Ground-state conditions that use the Hamiltonian: 5 electrons in 5 orbitals of CH₂=CHCH₂···CH₃···H with C1 1.75 Å from C5 and 1.76 Å from H13

The reacting complex CH₂=CHCH₂···CH₃···H, with C1 1.75 Å from C5 and 1.76 Å from H13, in a straight line. Bond lengths in Å: C1–H2 1.08. We keep 5 electrons in 5 localized ROHF/6-31G orbitals of the doublet, and freeze the other 28. Filled in the mean field: 1 = σ(C1–C5), 2 = σ(C1–H2). Half filled: 3 = s(H13). Empty: 4 = σ*(C1–C5), 5 = σ*(C1–H2).

H = Σ h_pq E_pq + ½ Σ (pq|rs)(E_pq E_rs − δ_qr E_ps), where E_pq = a_p†a_q + b_p†b_q, and a and b annihilate up and down electrons. Our bounds are for this finite model, defined by these rounded integrals, with h_pq = h_qp, (pq|rs) = (qp|rs) = (rs|pq) and all others zero. Repulsion integrals under 8 were replaced by their mean field. All energies are in millihartree.
h11 = −2112, h22 = −2404, h33 = −1421, h44 = −1520, h55 = −1500, h12 = −124, h13 = 10, h14 = −235, h15 = −42, h23 = 51, h24 = −36, h25 = −149, h34 = 61, h35 = −15, h45 = −6
(11|11) = 566, (11|22) = 388, (11|33) = 239, (11|44) = 545, (11|55) = 385, (22|22) = 681, (22|33) = 286, (22|44) = 412, (22|55) = 635, (33|33) = 572, (33|44) = 254, (33|55) = 270, (44|44) = 569, (44|55) = 413, (55|55) = 640
(12|12) = 20, (13|13) = 29, (14|14) = 145, (15|15) = 14, (23|23) = 11, (24|24) = 21, (25|25) = 156, (34|34) = 27, (45|45) = 20
(11|12) = 26, (11|13) = 59, (11|15) = 13, (11|23) = −15, (11|24) = 23, (11|25) = 72, (11|34) = −44, (11|45) = 14, (22|12) = 21, (22|14) = 106, (22|15) = 14, (22|23) = −46, (22|35) = 8, (22|45) = 9, (33|12) = −19, (33|13) = −69, (33|14) = 29, (33|23) = 32, (33|24) = −11, (33|25) = 18, (33|34) = 70, (33|35) = −10, (33|45) = −13, (44|12) = 20, (44|13) = 52, (44|14) = 19, (44|15) = 10, (44|23) = −17, (44|24) = 17, (44|25) = 92, (44|34) = −39, (44|45) = 9, (55|12) = 17, (55|14) = 109, (55|15) = 11, (55|23) = −44, (55|25) = −16, (55|35) = 11
(12|13) = 8, (12|15) = 14, (12|24) = 19, (12|45) = 16, (13|14) = −26, (13|23) = −9, (13|34) = −25, (14|25) = 46, (14|34) = 30, (15|24) = 14, (15|45) = 16, (24|45) = 19, (25|35) = −20

We want to raise a lower bound on the energy E of the lowest doublet by using that it is an eigenstate, and not just any state. The variational 2-RDM (two-electron reduced density matrix) lower bound, or bootstrap, is a semidefinite program. Its unknowns are the one- and two-body moments (expectation values), and it minimizes ⟨H⟩ under conditions that the true state meets. The moments that it finds, the minimizer, need not be those of any state. They can be taken real, and averaged over spin rotations. For an open shell, averaging over rotations makes the program smaller but the bound weaker. They obey the sum rules ⟨N⟩ = 5, ⟨E_pq N⟩ = 5⟨E_pq⟩ and ⟨S²⟩ = ¾. The usual conditions are ⟨O†O⟩ ≥ 0 for every O that removes two electrons (the P condition), adds two (Q) or moves one (G), and each splits into a singlet and a triplet block by the spin of O. We first tried the removal and attachment conditions below on top of P, Q and G, with thresholds just under the exact ones, but together they closed under 1% of the gap. So, to give them more to do, we start with P alone. At each step we try further conditions, going on to larger ones, up to a limit, if none gains much. We shortlist them by their results, and from that list keep the cheapest that gains at least three quarters as much as the best.

For orbital 1, say, α1 = a1†a1, β1 = b1†b1, α1′ = 1 − α1, n1 = E11, m1 = 2 − n1, q1 = n1 − 1, S1 is its spin, and z1, s1 and d1 project on zero, single and double occupation. A configuration lists the number of electrons in each orbital. The upper bound comes from a trial state, here the lowest doublet eigenvector, at −6721.677. Its main configurations, with their weights rounded down, are 22100 97.1%, 02120 1.2%, 20102 0.75%, 12110 0.38%, 11111 0.18%, 12020 0.08%. Numbers are computed in floating point unless they are called proved. Proved bounds are rounded outwards. Unproved energies and gains can be off by 1 in their last digit, as we round them so that they add up. Working uses the printed numbers, an expectation value given without working uses the unrounded moments, and a 0 may be a small number rounded.

If O takes the state into sectors whose energies are all at least E + Δ, then ⟨O†[H, O]⟩ ≥ Δ⟨O†O⟩. With O a combination of single annihilators (removal) or creators (attachment), this is a matrix condition on the two-body moments, as in the extended Koopmans theorem.

We need proved thresholds Δ. The trial state proves E ≤ −6721.677, and P, Q and G prove these bounds on the neighbouring sectors, all rounded outwards.
Removing an electron gives a singlet, at least −6365.726, or a triplet, at least −6222.724. So removal energies are at least −6365.726 − (−6721.677) ≥ 355.
Adding an electron gives a singlet, at least −6587.077, or a triplet, at least −6289.266. So attachment energies are at least −6587.077 − (−6721.677) ≥ 134.

Step 1. P alone gives −7622.468, which leaves a gap of 900.791. We show a few of the moments, rounded, in units of 10⁻³. We mostly pick ones that differ a lot from the trial state's, or that a test below depends on.
moment | meaning | trial state | minimizer
q3 | excess electrons in s(H13) | 0 | −947
s3 | s(H13) singly occupied | 998 | 53
z2 | σ(C1–H2) empty | 8 | −1420
m2q3 | holes in σ(C1–H2) times excess electrons in s(H13) | 0 | 485
S1·S2 | spin correlation of σ(C1–C5) and σ(C1–H2) | −1 | −1257
E41 | an electron from σ(C1–C5) to σ*(C1–C5) | 7 | −398
E41E52 | electrons from σ(C1–C5) to σ*(C1–C5) and from σ(C1–H2) to σ*(C1–H2) | −70 | −637
Against the trial state, the minimizer changes the terms of H that move no electrons by −686.62. Among the others, it saves most on moving an electron from σ(C1–C5) to σ*(C1–C5) (−153.26), then two electrons from σ(C1–C5) and σ(C1–H2) to σ*(C1–C5) and σ*(C1–H2) (−49.84).

The largest Δ at which each condition holds in the trial state is 398 for removal and 160 for attachment, and in the minimizer 558 and −150. That leaves out the eigenvectors of the right-hand side's matrix with eigenvalues under 0.0001.

At each step we search separately for broken removal and attachment inequalities, and reserve up to two numbered tests for them in this step, and up to one in each later step, even if other kinds of test promise more. To find the other numbered tests, we scan thousands of simple inequalities at the minimizer, and pick a few that it breaks, favouring short ones with a large estimated gain. For contrast, we sometimes add one that it meets.

(1) This tests the energy of adding an electron to s(H13), with O = a3†. We write out the commutator's largest terms, with the moments as plain numbers, and add the others last.
⟨O†[H, O]⟩ = ⟨−205.5 + 205.5 q3 + 140.25 m2q3 − 140.25 m2 − 112.25 m1 + 112.25 m1q3 + 54 E41 + …⟩ = −205.5 + 205.5(−0.9468) + 140.25(0.4851) − 140.25(−0.4249) − 112.25(−0.3968) + 112.25(0.3388) + 54(−0.3981) + 49.46 ≈ −161.91
⟨O†O⟩ = ⟨½ − ½ q3⟩ = 0.9734
With Δ = 134, ⟨O†[H, O]⟩ − Δ⟨O†O⟩ = −161.91 − 134(0.9734) ≈ −292.35, which is impossible. The trial state gives 16.34.

(2) X = α3 − α2′ − β2′ takes integer values, so X(X − 1) ≥ 0.
⟨½X(X − 1)⟩ = ⟨α2′ + β2′ + α2′β2′ − α2′α3 − β2′α3⟩ = −212 + (−212) + (−1420) − 18 − 13 = −1875, which is impossible. The trial state gives 16.9.

Erdahl's T2 condition is ⟨O†O + OO†⟩ ≥ 0 for any sum O of products of a creator followed by two annihilators. The three-body terms cancel. Three sets in braces give the orbitals for each of O's three factors. Doublet or quartet limits O to that spin.
A condition's cost is its number of Lagrange multipliers: one for an equation or inequality, and r(r + 1)/2 for each spin block with r rows, which makes 1000 for P, Q and G. Its least eigenvalue is that of its matrix at the current minimizer, in the moments' units, with a row for each distinct product of operators. Its gain is the rise in the bound when we add it and solve again.
To search for good orbitals for a type of condition, we estimate the gains of many choices, solve with up to three of the most promising, and list the best. Other candidates may just take the orbitals of a numbered test. In all we solve with 12 conditions, and list 10.
condition | cost | least eigenvalue | gain
(2) alone | 1 | – | 190.275
(1) alone | 1 | – | 43.178
removal energies ≥ 355 | 15 | – | 0.000
attachment energies ≥ 134 | 15 | – | 66.189
(2) for every choice of orbitals | 20 | – | 249.583
quartet T2 on {1,2}†{1,3}{2,3} | 21 | −1615 | 460.503
triplet Q | 55 | −346 | 315.049
singlet Q | 120 | −1465 | 806.705
triplet G | 325 | −1731 | 781.552
singlet G | 325 | −3617 | 882.326
We keep singlet Q, and the gap falls to 94.086.

Step 2.
moment | meaning | trial state | minimizer
m1 | holes in σ(C1–C5) | 34 | 126
n4 | electrons in σ*(C1–C5) | 34 | 131
q3n4 | excess electrons in s(H13) times electrons in σ*(C1–C5) | −1 | 60
E41 | an electron from σ(C1–C5) to σ*(C1–C5) | 7 | 27
E41m2 | an electron from σ(C1–C5) to σ*(C1–C5), times holes in σ(C1–H2) | 0 | 447

T2′ extends T2 by letting each of its two squares add its own single annihilators, on any of the same orbitals, to O.
(3) This tests the amplitude for moving an electron from σ(C1–C5) to σ*(C1–C5) with the T2′ operators u = b4†b1a4 and v = β2′a4, writing (u,v) for ⟨u†v + vu†⟩.
(u,u) = ⟨β1α4β4′ + β1′α4′β4⟩ = ⟨α4 − β1′α4 + β1′β4 − α4β4⟩ = 65 − 53 + 47 − 39 = 20
(v,v) = ⟨β2′α4 + β2′α4′⟩ = ⟨β2′⟩ = 28
(u,v) = ⟨b4†b1β2′⟩ = 149
For O = u − v, (O,O) = 20 + 28 − 2(149) = −250, which is impossible. The trial state gives 12.3.

(4) An orbital that is empty or doubly occupied acts as a spin ½ (Anderson's pseudospin), which adding a pair flips. W = ¼[(n3 − 1)(n4 − 1) − (E34² + E43²)] is a product of the pseudospins of s(H13) and σ*(C1–C5). It is ¼ or −¾ if neither is singly occupied, and otherwise 0. So W ≤ ¼(1 − s3).
⟨¼(1 − s3) − W⟩ = ⟨¼ + ¼ q3 − ¼ s3 − ¼ q3n4 + ½ E43²⟩ = 250 + ¼(0) − ¼(997) − ¼(60) + ½(2) = −13.25, which is impossible. The trial state gives 1.1.

We can ask that a few orbitals have a positive reduced density matrix, with only the electron numbers and spins that the other orbitals can complete. Its higher moments are new unknowns, shared with any other condition on those orbitals. The stability condition is ⟨[O†, [H, O]]⟩ ≥ 0 for every combination O of the E_pq, which keeps N and S and so can't lower the energy. A density matrix has a row for each allowed state. Higher moments are chosen to make the least eigenvalue as large as possible, even where kept conditions share them.
We solve with 12 conditions, and list 11.
condition | cost | least eigenvalue | gain
(4) alone | 1 | – | 1.322
(3) alone | 1 | – | 12.918
(3) with any coefficients | 3 | −124 | 13.324
density matrix of {3,4} | 15 | −7.7 | 2.070
removal energies ≥ 355 | 15 | – | 0.000
attachment energies ≥ 134 | 15 | – | 0.096
quartet T2 on {1,4}†{1,5}{2,5} | 21 | −95 | 30.315
triplet Q | 55 | −189 | 49.943
triplet G | 325 | −95 | 54.589
stability condition | 325 | – | 0.000
singlet G | 325 | −498 | 84.103
The last addition has cut the gain of attachment energies ≥ 134 from 66.189 to 0.096. We keep singlet G, and the gap falls to 9.983.

Step 3. The unit is now 10⁻⁴.
moment | meaning | trial state | minimizer
d5 | σ*(C1–H2) doubly occupied | 80 | 134
m1n5 | holes in σ(C1–C5) times electrons in σ*(C1–H2) | 27 | 267
S2·S5 | spin correlation of σ(C1–H2) and σ*(C1–H2) | −8 | −53
S3·S5 | spin correlation of s(H13) and σ*(C1–H2) | 0 | 56
E52² | a pair from σ(C1–H2) to σ*(C1–H2) | −1747 | −2267

(5) The spin of σ*(C1–H2) can't pair fully with σ(C1–H2) and σ*(C1–C5) at once. They have spin j ≤ 1, and its product with a spin ½ is at least −(j + 1)/2. So S5·(S2 + S4) ≥ −s5.
⟨s5 + S2·S5 + S4·S5⟩ = −34 + (−53) + (−37) = −124, which is impossible. The trial state gives 0.5.

(6) W = S2·S5 − 2 S3·S5 vanishes unless σ*(C1–H2) has an unpaired electron. If only orbital 2 has one too, W ≥ −¾, and if only 3 has, W ≥ −½. If both have, W is −¼ in the quartet and ¼ ± ½√7 in the doublets. So, rounding down, W ≥ −(9/8) s5.
⟨(9/8) s5 + S2·S5 − 2 S3·S5⟩ = (9/8)(−34) + (−53) − 2(56) ≈ −203, which is impossible. The trial state gives 13.7.

We solve with 9 conditions, and list 8.
condition | cost | least eigenvalue | gain
(5) alone | 1 | – | 1.127
(6) alone | 1 | – | 1.188
attachment energies ≥ 134 | 15 | – | 0.000
removal energies ≥ 355 | 15 | – | 0.000
quartet T2 on {1,5}†{2,5}{4,5} | 21 | −72 | 2.219
(5) for every choice of orbitals | 30 | – | 2.228
triplet Q | 55 | −79 | 1.246
triplet G | 325 | −147 | 6.619
We keep triplet G, and the gap falls to 3.364.

Step 4.
moment | meaning | trial state | minimizer
z2 | σ(C1–H2) empty | 78 | 91
m2n5 | holes in σ(C1–H2) times electrons in σ*(C1–H2) | 332 | 382
S2·S3 | spin correlation of σ(C1–H2) and s(H13) | −1 | 32
S3·S5 | spin correlation of s(H13) and σ*(C1–H2) | 0 | 42
E41E52 | electrons from σ(C1–C5) to σ*(C1–C5) and from σ(C1–H2) to σ*(C1–H2) | −699 | −926
Against the trial state, the minimizer changes the terms of H that move no electrons by +4.90. Among the others, it saves most on moving two electrons from σ(C1–C5) and σ(C1–H2) to σ*(C1–C5) and σ*(C1–H2) (−2.17), then an electron from σ(C1–C5) to σ*(C1–C5) (−1.83), then a pair from σ(C1–C5) to σ*(C1–C5) (−1.16).

(7) X = β3 + α5 − α2′ takes integer values, so X(X − 1) ≥ 0.
⟨½X(X − 1)⟩ = ⟨α2′ − α2′β3 − α2′α5 + β3α5⟩ = 102 − 63 − 100 + 36 = −25, which is impossible. The trial state gives 3.6.

(8) The spin of s(H13) can couple to σ(C1–H2) only while that holds one electron, and S2·S3 is −¾ in a singlet and ¼ in a triplet. So S2·S3 ≤ ¼ s2.
⟨¼ s2 − S2·S3⟩ = ¼(21) − 32 = −26.75, which is impossible. The trial state gives 6.7. Mixing in 26.75/33.45 ≈ 80% of the trial state would repair it, so alone it can close at most that much of the gap.

T1 is like T2, but for products of three annihilators. Braces limit O to some orbitals.
We solve with 21 conditions, and list 12.
condition | cost | least eigenvalue | gain
(7) alone | 1 | – | 0.132
(8) alone | 1 | – | 0.032
attachment energies ≥ 134 | 15 | – | 0.000
removal energies ≥ 355 | 15 | – | 0.000
(8) for every choice of orbitals | 20 | – | 0.145
quartet T2 on {1,4}†{1,4}{3,4} | 21 | −39 | 0.259
(7) for every choice of orbitals | 30 | – | 0.133
T1 on {1,3,4} | 37 | −29 | 0.922
triplet Q | 55 | −4.7 | 0.026
quartet T2 on {1,2,3,4}†{1,4}{3,4} | 78 | −46 | 0.636
T2′ on {1,4}†{3}{1,3} | 81 | −23 | 0.115
density matrix of {1,3,4} | 103 | −3.4 | 1.049
We keep T1 on {1,3,4}, and the gap falls to 2.442.

Step 5.
moment | meaning | trial state | minimizer
d5 | σ*(C1–H2) doubly occupied | 80 | 92
m1m2 | holes in σ(C1–C5) times holes in σ(C1–H2) | 26 | 91
m1n5 | holes in σ(C1–C5) times electrons in σ*(C1–H2) | 27 | 96
S1·S5 | spin correlation of σ(C1–C5) and σ*(C1–H2) | 4 | 14
E51E42 | electrons from σ(C1–C5) to σ*(C1–H2) and from σ(C1–H2) to σ*(C1–C5) | −66 | −295

(9) W = S4·S5 − 2 S1·S5 vanishes unless σ*(C1–H2) has an unpaired electron. If only orbital 4 has one too, W ≥ −¾, and if only 1 has, W ≥ −½. If both have, W is −¼ in the quartet and ¼ ± ½√7 in the doublets. So, rounding down, W ≥ −(9/8) s5.
⟨(9/8) s5 + S4·S5 − 2 S1·S5⟩ = (9/8)(14) + (−12) − 2(14) = −24.25, which is impossible. The trial state gives 2.

(10) Let T = S1 + S2 + S3, the spin of σ(C1–C5), σ(C1–H2) and s(H13), and X = s3 − s1 − s2. If just 3 is singly occupied, X = 1 and a spin is left over, so T² ≥ ¾. Otherwise X ≤ 0. So T² ≥ ¾X.
⟨T² − ¾X⟩ = ⟨(3/2) s1 + (3/2) s2 + 2 S1·S2 + 2 S1·S3 + 2 S2·S3⟩ = (3/2)(72) + (3/2)(15) + 2(−17) + 2(−23) + 2(−1) = 48.5, so it holds. The trial state gives 82.

We solve with 17 conditions, and list 11.
condition | cost | least eigenvalue | gain
(9) alone | 1 | – | 0.068
removal energies ≥ 355 | 15 | – | 0.000
attachment energies ≥ 134 | 15 | – | 0.000
triplet Q | 55 | −4.4 | 0.043
(9) for every choice of orbitals | 60 | – | 0.096
quartet T2 on {1,2,4,5}†{1,5}{2,5} | 78 | −10 | 0.460
density matrix of {1,3,4} | 103 | −0.45 | 0.127
quartet T2 on {1,2,5}†{1,4,5}{2,4,5} | 171 | −12 | 0.562
density matrices of {1,2,4} and {1,2,5} | 206 | −1.4 | 0.452
T1 on {1,2,4,5} | 220 | −14 | 0.975
T2 on {1,2,4,5}†{5}{1,2,5} | 246 | −18 | 0.507
We keep T1 on {1,2,4,5}, and the gap falls to 1.467.

How much does the threshold matter? The least attachment energy, from the sectors' lowest eigenvalues, is 135.9. We impose the attachment condition with several thresholds, valid or not.
Δ | bound at the start | with our other additions
34 | −7590.126 | −6723.144
134 | −7556.279 | −6723.144
164 | −7542.217 | −6722.908
189 | −7531.626 | −6697.133
259 | −7506.961 | over 100 above the trial state
From Δ = 189 on, a result lies above the trial state's −6721.677. So a threshold that is only guessed can give a false bound.

Our five additions cost 1027. Leaving out each addition in turn would lose 1.433, 3.191, 1.026, 0.619 and 0.975. For comparison, P, Q and G leave 3.338 alone, or 0.040 with all of T2′.

For the member of the multiplet with Sz = S, which S₊ annihilates, instead of the average over rotations, P, Q and G alone would cost 2795 and leave an energy gap of 1.371.

For the conditions that we kept, the Lagrange multipliers write H as a constant plus terms with nonnegative expectation values (a sum-of-squares certificate, too long to print). Rounding them and the trial state, checking in exact arithmetic and rounding the result outwards proves −6723.145 ≤ E ≤ −6721.677.
Evaluating the certificate in the trial state shows where the remaining gap is, rounded so as to add up: 0.131 in P, 0.148 in singlet Q, 0.288 in singlet G, 0.273 in triplet G, 0.202 in T1 on {1,3,4} and 0.425 in T1 on {1,2,4,5}.